Enclosing the natural occupation numbers of fumaronitrile

Fumaronitrile, C₄H₂N₂, is the planar all-trans zigzag CH(CN)–CH(CN), numbered 1 to 2 in that order, with C3–N4 on C1 and C5–N6 on C2. Its chain bonds lie in the yz plane at ±30° to +y, with the even atoms towards +z, and all its angles are 120° (180° at a triple bond), with the zigzag continued by the CN on C1 and the CN on C2. Its bonds, and their symmetric copies, are C1–C2 = 1.35, C1–C3 = 1.43, C3–N4 = 1.16 and C–H = 1.09 Å. Ĥ is the Coulomb Hamiltonian of 6 π electrons (34 more are frozen) in 6 orbitals: π₁² π₂² π₃² of Hartree–Fock (RHF) in cc-pVDZ, and the 3 virtual π combinations closest to the STO-3G space. Its rounded integrals define a finite-basis problem, not the continuum one. Energies are in mEh, with totals counted from E(RHF) = −261.513 Eh. The Fock levels are π₁ −565 (20% each on C1 and C2), π₂ −516 (25% each on C3 and C5), π₃ −410 (27% each on C1 and C2), π₄ 104 (30% each on C1 and C2), π₅ 324 (27% each on C3 and C5) and π₆ 399 (20% each on C3 and C5). Percentages are uncertified weights of orbitals on atoms and, below, of vectors in excitations i → a of the RHF determinant (only the largest are listed).

ψ is the lowest of 92 ¹Ag states (in C₂h), and n₁ ≥ … ≥ n₆ are the eigenvalues of its spin-summed one-electron density matrix. Given sharp floors L under its energy and β under the next level, bound them from the energies E and occupations of trial states φ: the normalized Møller–Plesset wavefunctions through a given order. Bounds are rounded outwards. Widths are taken from the printed bounds; other table entries, intermediate steps and diagnostics use unrounded values.

As an exception, sums of occupations come from their rounded bounds. The margin (±) from Weyl's inequality is rounded up.

The second ¹Ag level (34% π₂ → π₄), rounded down, is β = 271. A verified Cholesky factorization of Ĥ − β plus a rank-one term proves that only ψ lies below it (this step needs the whole matrix, and is not timed below). A converged Temple bound gives L ≈ −81.075. By Eckart, the angle between φ and ψ has sin²θ ≤ (E − L)/(β − L). Half of any orbital's occupation is a probability, sin²α, and no measurement separates two states by more than their angle, so α moves by at most θ. By min–max this holds for each n_k.

Order 2 lies 4.3324 above L, so θ ≤ arcsin √(4.3324/352.075) ≈ 0.1112. Its n₄ = 0.0629 has α = 0.1783, so ψ's lies between 2 sin²(0.1783 − θ) and 2 sin²(0.1783 + θ), in [0.009, 0.163]. Its n₃ = 1.9446 has α = 1.4036, so ψ's lies between 2 sin²(1.4036 − θ) and 2 sin²(1.4036 + θ), in [1.848, 1.994]. Weyl's inequality with the trace distance gives only n₄ = 0.0629 ± 0.222, which does not even prove it positive. The last column divides by the uncertified true n₄ = 0.103.
φ | dimension | ms to find φ | E − L | θ ≤ | true θ (uncertified) | n₃ of φ | of ψ | n₄ of φ | of ψ | width/n₄
RHF | 1 | <0.1 | 81.1 | 0.501 | 0.32 | 2 | [1.539, 2] | 0 | [0, 0.461] | 4.5
order 1 | 30 | 0.2 | 17.4 | 0.225 | 0.15 | 1.9738 | [1.778, 2] | 0.0298 | [0, 0.232] | 2.3
order 2 | 87 | 0.3 | 4.33 | 0.112 | 0.076 | 1.9446 | [1.848, 1.994] | 0.0629 | [0.009, 0.163] | 1.5
order 3 | 92 | 0.4 | 1.14 | 0.0569 | 0.038 | 1.9260 | [1.877, 1.963] | 0.0833 | [0.043, 0.135] | 0.89
order 4 | 92 | 0.4 | 0.300 | 0.0293 | 0.019 | 1.9157 | [1.890, 1.938] | 0.0941 | [0.070, 0.121] | 0.50
order 6 | 92 | 0.6 | 0.0208 | 0.00769 | 0.0053 | 1.9080 | [1.901, 1.915] | 0.1018 | [0.095, 0.109] | 0.14
order 8 | 92 | 0.7 | 0.00160 | 0.00214 | 0.0016 | 1.9065 | [1.9046, 1.9083] | 0.1032 | [0.1012, 0.1051] | 0.038

With order 8's θ ≤ 0.00214:
occupation | φ's natural orbital | in φ | α | in ψ
n₁ | 99% π₁ | 1.9501 | 1.4122 | [1.9487, 1.9515]
n₂ | 100% π₂ | 1.9426 | 1.4006 | [1.9412, 1.9441]
n₃ | 99% π₃ | 1.9065 | 1.3528 | [1.9046, 1.9083]
n₄ | 100% π₄ | 0.1032 | 0.2291 | [0.1012, 0.1051]
n₅ | 100% π₅ | 0.0542 | 0.1654 | [0.0528, 0.0557]
n₆ | 100% π₆ | 0.0434 | 0.1478 | [0.0421, 0.0447]

The weak occupations, from n₄ on, add up to [0.1961, 0.2055], while 6 less the others gives [0.1961, 0.2055]. Between 0.02 and 1.98, a common rule for choosing active orbitals, lie n₁ to n₆, and provably no others. Lowering L by 0.1 would widen n₄ to [0.088, 0.119], by 1 to [0.061, 0.156] and by 10 to [0.007, 0.298].

Varying C1–C3, with new orbitals, order 8 gives:
C1–C3 | E − L | β − L | θ ≤ | n₃ of φ | of ψ | n₄ of φ | of ψ
1.30 Å | 0.00389 | 311 | 0.00355 | 1.8864 (π₃) | [1.8831, 1.8897] | 0.1243 (π₄) | [0.1209, 0.1278]
1.43 Å | 0.00160 | 352 | 0.00214 | 1.9065 (π₃) | [1.9046, 1.9083] | 0.1032 (π₄) | [0.1012, 0.1051]
1.60 Å | 0.000786 | 396 | 0.00141 | 1.9157 (π₃) | [1.9145, 1.9169] | 0.0911 (π₄) | [0.0899, 0.0923]
1.70 Å | 0.000643 | 415 | 0.00125 | 1.9173 (π₃) | [1.9162, 1.9183] | 0.0878 (π₄) | [0.0867, 0.0889]

So n₄ falls at each step from 1.30 Å to 1.70 Å.